Heisenberg chain of seven spins with a uniform cavity mode

With Pauli matrices X, Y, Z, and no cut-off on the quanta, whose energy is the unit,
H = h + a†a + gV(a + a†), g = 0.3,
h = 0.5(X₁ + X₂ + X₃ + X₄ + X₅ + X₆ + X₇) + 0.25(X₁X₂ + Y₁Y₂ + Z₁Z₂ + X₂X₃ + Y₂Y₃ + Z₂Z₃ + X₃X₄ + Y₃Y₄ + Z₃Z₄ + X₄X₅ + Y₄Y₅ + Z₄Z₅ + X₅X₆ + Y₅Y₆ + Z₅Z₆ + X₆X₇ + Y₆Y₇ + Z₆Z₇),
V = Z₁ + Z₂ + Z₃ + Z₄ + Z₅ + Z₆ + Z₇.
Enclose the lowest energy E.

Bounds, which may include a small safety margin, are rounded outwards (lower ones down, upper ones up). Gaps come from the printed numbers.

h has the lowest level −3.451. With |A|² = A†A, dropping |a + gV|² leaves h − 0.09V² ≥ −3.779, where
V² = 7 + 2(Z₁Z₂ + Z₁Z₃ + Z₁Z₄ + Z₁Z₅ + Z₁Z₆ + Z₁Z₇ + Z₂Z₃ + Z₂Z₄ + Z₂Z₅ + Z₂Z₆ + Z₂Z₇ + Z₃Z₄ + Z₃Z₅ + Z₃Z₆ + Z₃Z₇ + Z₄Z₅ + Z₄Z₆ + Z₄Z₇ + Z₅Z₆ + Z₅Z₇ + Z₆Z₇).
The bound ignores the commutators
C = [h, V] = −i(Y₁ + Y₂ + Y₃ + Y₄ + Y₅ + Y₆ + Y₇),
D = [V, C] = −2(X₁ + X₂ + X₃ + X₄ + X₅ + X₆ + X₇),
C†C = 7 + 2(Y₁Y₂ + Y₁Y₃ + Y₁Y₄ + Y₁Y₅ + Y₁Y₆ + Y₁Y₇ + Y₂Y₃ + Y₂Y₄ + Y₂Y₅ + Y₂Y₆ + Y₂Y₇ + Y₃Y₄ + Y₃Y₅ + Y₃Y₆ + Y₃Y₇ + Y₄Y₅ + Y₄Y₆ + Y₄Y₇ + Y₅Y₆ + Y₅Y₇ + Y₆Y₇).

Eigenstates have ⟨[H, Va]⟩ = ⟨(C − V)a − gV²⟩ = 0. Adding cg times this and its adjoint turns the square into |a + g(1 − c)V − gcC|², and leaves h − g²[(1 + c²)V² − c(1 − c)D + c²C†C]. Its lowest level, a lower bound on E for any c, is at least −3.765 at c = 0.03, −3.756 at 0.05, −3.738 at 0.1, −3.763 at 0.15 and −3.817 at 0.2 (near the best of eleven values tried, 40 ms in all). For c = 0.1 the operator is
h − 0.0909V² + 0.0081D − 0.0009C†C = −0.6426 + 0.4838(X₁ + X₂ + X₃ + X₄ + X₅ + X₆ + X₇) + 0.25(X₁X₂ + X₂X₃ + X₃X₄ + X₄X₅ + X₅X₆ + X₆X₇) + 0.2482(Y₁Y₂ + Y₂Y₃ + Y₃Y₄ + Y₄Y₅ + Y₅Y₆ + Y₆Y₇) + 0.0682(Z₁Z₂ + Z₂Z₃ + Z₃Z₄ + Z₄Z₅ + Z₅Z₆ + Z₆Z₇) − 0.0018(Y₁Y₃ + Y₁Y₄ + Y₁Y₅ + Y₁Y₆ + Y₁Y₇ + Y₂Y₄ + Y₂Y₅ + Y₂Y₆ + Y₂Y₇ + Y₃Y₅ + Y₃Y₆ + Y₃Y₇ + Y₄Y₆ + Y₄Y₇ + Y₅Y₇) − 0.1818(Z₁Z₃ + Z₁Z₄ + Z₁Z₅ + Z₁Z₆ + Z₁Z₇ + Z₂Z₄ + Z₂Z₅ + Z₂Z₆ + Z₂Z₇ + Z₃Z₅ + Z₃Z₆ + Z₃Z₇ + Z₄Z₆ + Z₄Z₇ + Z₅Z₇).

The adiabatic bound works with the coordinate q = (a + a†)/2 instead. The zero-point energy of an oscillator of frequency κ gives a†a ≥ (1 − κ²)q² − (1 − κ)/2, and what is left can be minimized at each q. The lowest level of h + 0.6qV is concave in q, so it lies above its chords, and its slope is at most 4.2 in size. At q = 0, ±0.4, …, ±2.8 it is at least −3.452, −3.616, −4.031, −4.784, −6.077, −7.601, −9.171, −10.77. With κ = 0.05 the worst piece is 0.019 − 3.81q + 0.9975q² − 0.475, at q ≈ 1.910, so E ≥ −4.095. A finer and wider grid gives −4.089 at κ = 0.05, and a coherent state at q = 1.9 gives E ≤ −3.603.

Ritz gives −3.588 with 1 quantum, −3.624 with 2, −3.6346 with 4, −3.6349 with 8 and −3.6380239 with 16. From below, E ≥ x if every 128×128 pivot Fₙ = h + n − x − (n + 1)g²VFₙ₊₁⁻¹V is positive, where a completed square shows Fₙ ≥ n/2 for large n. With that and Ritz at 27 quanta, E is in [−3.6380331, −3.6380330] (0.4 s). Relative to the shift from h's level (≈ 0.187) the gaps are 75% (square), 53% (commutator) and 241% (adiabatic).

uncertified means | h | V² | D | C†C
lowest level at c = 0 | −3.39 | 4.36 | 5.74 | 1.90
at c = 0.1 | −3.38 | 4.42 | 5.72 | 1.86
Ritz state, with ⟨a†a⟩ ≈ 3.6 | 0.04 | 41.43 | 5.86 | 6.92

As g varies, with the lower bounds on the left:
g | square | commutator (c) | adiabatic (κ) | E | coherent state
0.075 | −3.469 | −3.465 (0.25) | −3.472 (0.96) | [−3.460, −3.459] | −3.451
0.15 | −3.523 | −3.506 (0.25) | −3.527 (0.85) | [−3.488, −3.487] | −3.451
0.225 | −3.621 | −3.584 (0.25) | −3.652 (0.6) | [−3.541, −3.540] | −3.451
0.3 | −3.779 | −3.738 (0.1) | −4.089 (0.05) | [−3.639, −3.638] | −3.603
0.45 | −8.784 | −8.777 (0.02) | −9.231 (0.05) | [−8.739, −8.738] | −8.730
0.6 | −16.343 | −16.339 (0.01) | −16.814 (0) | [−16.316, −16.315] | −16.308